Bound states of a waveguide junction with three leads

· A B · · · · ·
← C D · · · ↑ ·
· E F G H I J K
L M N O · · · ↓
· P · · · · · ·

A to P are unit squares. Each arrow continues its row or column to infinity. With hard walls, bound the eigenvalues λₙ of −∇² below the continuum.

Bounds are rounded outwards (lower ones down, upper ones up). Gaps and binding energies come from the printed numbers.

The leads are 1 wide, so the continuum's edge is π² = 9.869604. Cutting off the leads and separating these pieces, with Neumann conditions on all sides that aren't entirely wall, can only lower any level that lies below the edge:

piece | size | hard on | levels/π²
ABCDEFMN | 2×4 | top | 0 + (1/8)² = 1/64; 0 + (3/8)² = 9/64; (1/2)² + (1/8)² = 17/64; 0 + (5/8)² = 25/64; (1/2)² + (3/8)² = 25/64; (1/2)² + (5/8)² = 41/64; 0 + (7/8)² = 49/64; too high: (1/2)² + (7/8)² = 65/64
GO | 1×2 | bottom, top | 0 + (1/2)² = 1/4; too high: 0 + 1 = 1
HI | 2×1 | bottom, top | too high: 0 + 1 = 1
J | 1×1 | bottom | 0 + (1/2)² = 1/4; too high: 1 + (1/2)² = 5/4
K | 1×1 | right, top | (1/2)² + (1/2)² = 1/2; too high: (1/2)² + (3/2)² = 5/2
L | 1×1 | left, bottom, top | too high: (1/2)² + 1 = 5/4
P | 1×1 | left, right, bottom | too high: 1 + (1/2)² = 5/4

With ten values below 1, at most ten levels lie there. Hard walls around ABCD (2×2, with 1/2) and EFGMNO (3×2, with 13/36 and 25/36) prove at least three.

Cut each lead off. A hard wall at the cut raises the levels. A Robin wall with the coefficient κ = √(t − ε), where t is that lead's threshold, can only lower any level that lies below the energy ε. With ε at the edge, finite elements (Lehmann–Goerisch from below, Ritz from above) bracket the count:

lead kept, in widths | Robin levels ≥ | hard levels ≤ | count | time
0 | 2.231, 3.683, 5.694, 6.053, 7.004, 8.086, 9.450, 9.745, 10.82 | 2.438, 4.164, 5.705, 7.062, 9.400, 10.37 | 5 to 8 | 0.6 s
1/2 | 2.353, 3.919, 5.700, 7.036, 7.331, 8.575, 9.494, 9.927 | 2.366, 3.959, 5.701, 7.038, 8.084, 9.111, 9.610, 10.72 | 7 | 0.8 s
3/2 | 2.359, 3.939, 5.700, 7.036, 7.623, 8.762, 9.507, 9.901 | 2.360, 3.940, 5.701, 7.038, 7.661, 8.828, 9.529, 10.37 | 7 | 1.0 s

Putting ε at each level gives the lower bounds below, and trial tails that decay at the rate κ give the upper ones. Binding is the edge minus the upper bound.

n | κ | lower | upper | binding/edge | gap/binding
1 | 2.74 | 2.35983 | 2.35986 | 76.1% | 0.00040%
2 | 2.434 | 3.93931 | 3.93934 | 60.1% | 0.00051%
3 | 2.041 | 5.70061 | 5.70070 | 42.2% | 0.0022%
4 | 1.682 | 7.03707 | 7.03714 | 28.7% | 0.0025%
5 | 1.492 | 7.64135 | 7.64168 | 22.6% | 0.015%
6 | 1.037 | 8.79304 | 8.79347 | 10.9% | 0.040%
7 | 0.5944 | 9.51599 | 9.51607 | 3.58% | 0.023%

So exactly seven levels lie below the edge. The maps give the trial probabilities in percent (uncertified), with the sign of ψ, or ± where both signs matter.

n = 1, with under 1% in the leads:
 ·  2  2  ·  ·  ·  ·  ·
 · 13 11  ·  ·  ·  ·  ·
 · 17 29  4 <1 <1 <1 <1
<1  7 12  3  ·  ·  ·  ·
 · <1  ·  ·  ·  ·  ·  ·

n = 2, with 1% in the leads:
  · +10  +9   ·   ·   ·   ·   ·
  · +25 +16   ·   ·   ·   ·   ·
  ·  ±3  −8  −5  <1  <1  <1  <1
 <1  −6 −12  −5   ·   ·   ·   ·
  ·  <1   ·   ·   ·   ·   ·   ·

n = 3, with under 1% in the leads:
  ·  −1  −1   ·   ·   ·   ·   ·
  ·  ±1  −1   ·   ·   ·   ·   ·
  · +13  ±8 −22  −1  <1  <1  <1
 +2 +27  ±7 −14   ·   ·   ·   ·
  ·  +2   ·   ·   ·   ·   ·   ·

n = 4, with under 1% in the leads:
  · +14 +14   ·   ·   ·   ·   ·
  ·  ±7  ±7   ·   ·   ·   ·   ·
  · −11 −14  ±1  <1  <1  <1  <1
 +2 +18  +7  +2   ·   ·   ·   ·
  ·  +3   ·   ·   ·   ·   ·   ·

n = 5, with 18% in the leads:
  ·  <1  <1   ·   ·   ·   ·   ·
  ·  <1  <1   ·   ·   ·   ·   ·
  ·  <1  <1  <1  <1  +8 +54 +20
 <1  <1  <1  <1   ·   ·   ·   ·
  ·  <1   ·   ·   ·   ·   ·   ·

n = 6, with 17% in the leads:
  ·  ±2 −11   ·   ·   ·   ·   ·
  · +32 −12   ·   ·   ·   ·   ·
  ·  +4  −9  +5  +2  <1  <1  <1
 <1  +1  ±1  +4   ·   ·   ·   ·
  ·  <1   ·   ·   ·   ·   ·   ·

n = 7, with 4% in the leads:
  ·  −2  <1   ·   ·   ·   ·   ·
  ·  ±3  +6   ·   ·   ·   ·   ·
  ·  ±1  ±6 +20 +11  +2  <1  −1
 +5 +15 −18  ±2   ·   ·   ·   ·
  ·  +4   ·   ·   ·   ·   ·   ·